Ground state of 13 particles with the Yukawa repulsion exp(−r)/r on a cone

13 identical classical particles lie on the cone z = 4ρ, ρ ≤ 1 (ρ is the distance from the z axis). Each of the 78 pairs adds v = exp(−r)/r, with r the straight-line distance. Enclose the lowest energy E₀ over all configurations.

Bounds, including the cost of any other n, are rounded outwards (lower ones down, upper ones up). Gaps come from the printed bounds.

The tangent in r² at r = 3.13 gives v ≥ 0.042809 − 0.0029441r² (rounded outwards). All points lie in a ball of squared radius 289/64, so Σ_pairs r² ≤ 48841/64, and E₀ ≥ 1.09. A regular 13-gon at ρ = 1 has the distances 0.479, 0.929, 1.326, 1.646, 1.87, 1.985. Unrounded, they give v = 1.295, 0.4247, 0.2002, 0.1172, 0.08241, 0.06917, so E₀ ≤ 28.5.

The best of 600 numerical descents (point group Cs), with its particles grouped by place on the meridian, and with distances and energies from the unrounded positions:
particles | ρ | z | azimuths φ (°) | nearest r | Σv within
1 | 0 | 0 | – | 0.787 | 0
1 | 0.191 | 0.764 | 91 | 0.787 | 0
1 | 0.376 | 1.504 | 271 | 0.932 | 0
1 | 0.475 | 1.901 | 91 | 0.939 | 0
3 | 0.68 to 0.71 | 2.73 to 2.83 | 22 159 271 | 1.152 | 0.7529
6 | 1 | 4 | 0 61 120 181 240 301 | 0.98 to 0.99 | 3.0242
Pairs between rows add 6.0064. The total, verified and rounded up, gives E₀ ≤ 9.7835.

Let K(x, x′) = Σ_m K_m(s, s′) cos m(φ − φ′), s being the place on the meridian. If each K_m is a positive semidefinite form in a few functions of s, then Σ_ij K, with i = j included, is a sum of squares. Subtracting it and sharing the one-body terms among the pairs gives E₀ ≥ 78 min [v − 2K(x, x′) + W(x) + W(x′)] with W = −K(x, x)/12. With functions adapted to the trial configuration above, a semidefinite program picks K at sampled positions, and the minimum is then bounded rigorously on small cells that cover all positions. Its dual, the relaxed optimum, is a pair distribution that no configuration need have. The table gives its (uncertified) particle count and mean z in zones cut midway between the rows above. Gaps are relative to 13a|v′(a)| = 9.68, with a = 0.992 the median nearest distance.
functions for m = 0, 1, … | relaxed optimum | lower bound | gap | seconds
5 2 | 1.43 at ≈0, 0.24 at 1.07, 1.52 at 1.3, 0.3 at 2.12, 1.69 at 2.59, 7.82 at 3.99 | 7.27 | 26% | 6.0
6 3 2 | 1.59 at ≈0, 0.35 at 0.91, 1.32 at 1.34, 0.99 at 2.05, 2.07 at 2.74, 6.68 at 4 | 8.61 | 12% | 6.7
9 5 4 2 1 | 1.02 at ≈0, 1.03 at 0.8, 0.77 at 1.49, 1.16 at 1.92, 2.75 at 2.76, 6.27 at 4 | 9.6837 | 1.0% | 7.9
12 9 7 5 3 2 1 | 1 at ≈0, 1 at 0.77, 1 at 1.52, 0.99 at 1.92, 2.9 at 2.78, 6.11 at 4 | 9.7598 | 0.24% | 15
13 12 11 9 7 6 4 3 2 1 | 1 at ≈0, 1 at 0.77, 1 at 1.51, 1.02 at 1.92, 2.9 at 2.79, 6.08 at 4 | 9.7631 | 0.21% | 16

A harmonic costs nothing on a thin ring where its own sum vanishes. On the trial's largest row, the unrounded angles give Σ_ij cos m(φ − φ′) = 5×10⁻⁵, 0.001, 0.01, 0.004, 0.001, 35.92, 0.003, 0.02, 0.12 for m = 1 to 9. Most of the best kernel's gap of 0.0204 is lost in passing from sampled positions to whole cells.

The number n of particles with z < 3.375 is 7 in the trial and 6.92 in the best kernel's relaxed optimum. Once n is fixed, pairs with two, one or no particles there can have separate minima. For n = 7 a new kernel gives 21 × 0.1298528 + 42 × 0.1242464 + 15 × 0.1219433 ≥ 9.7744. One more kernel is made for n = 0 to 6 together and one for n = 8 to 13 together (53 s in all), and each n takes the best bound from any kernel, the earlier ones included:
n | E, at least
0 to 4 | 10.4444
5 | 10.2231
6 | 9.9480
7 | 9.7744
8 | 10.0590
9 | 10.4275
10 to 13 | 10.7648
Every ground state thus has n = 7, and any other n costs at least 0.16 more. In all, 9.7744 ≤ E₀ ≤ 9.7835, a gap of 0.094% against the tangent's 90%.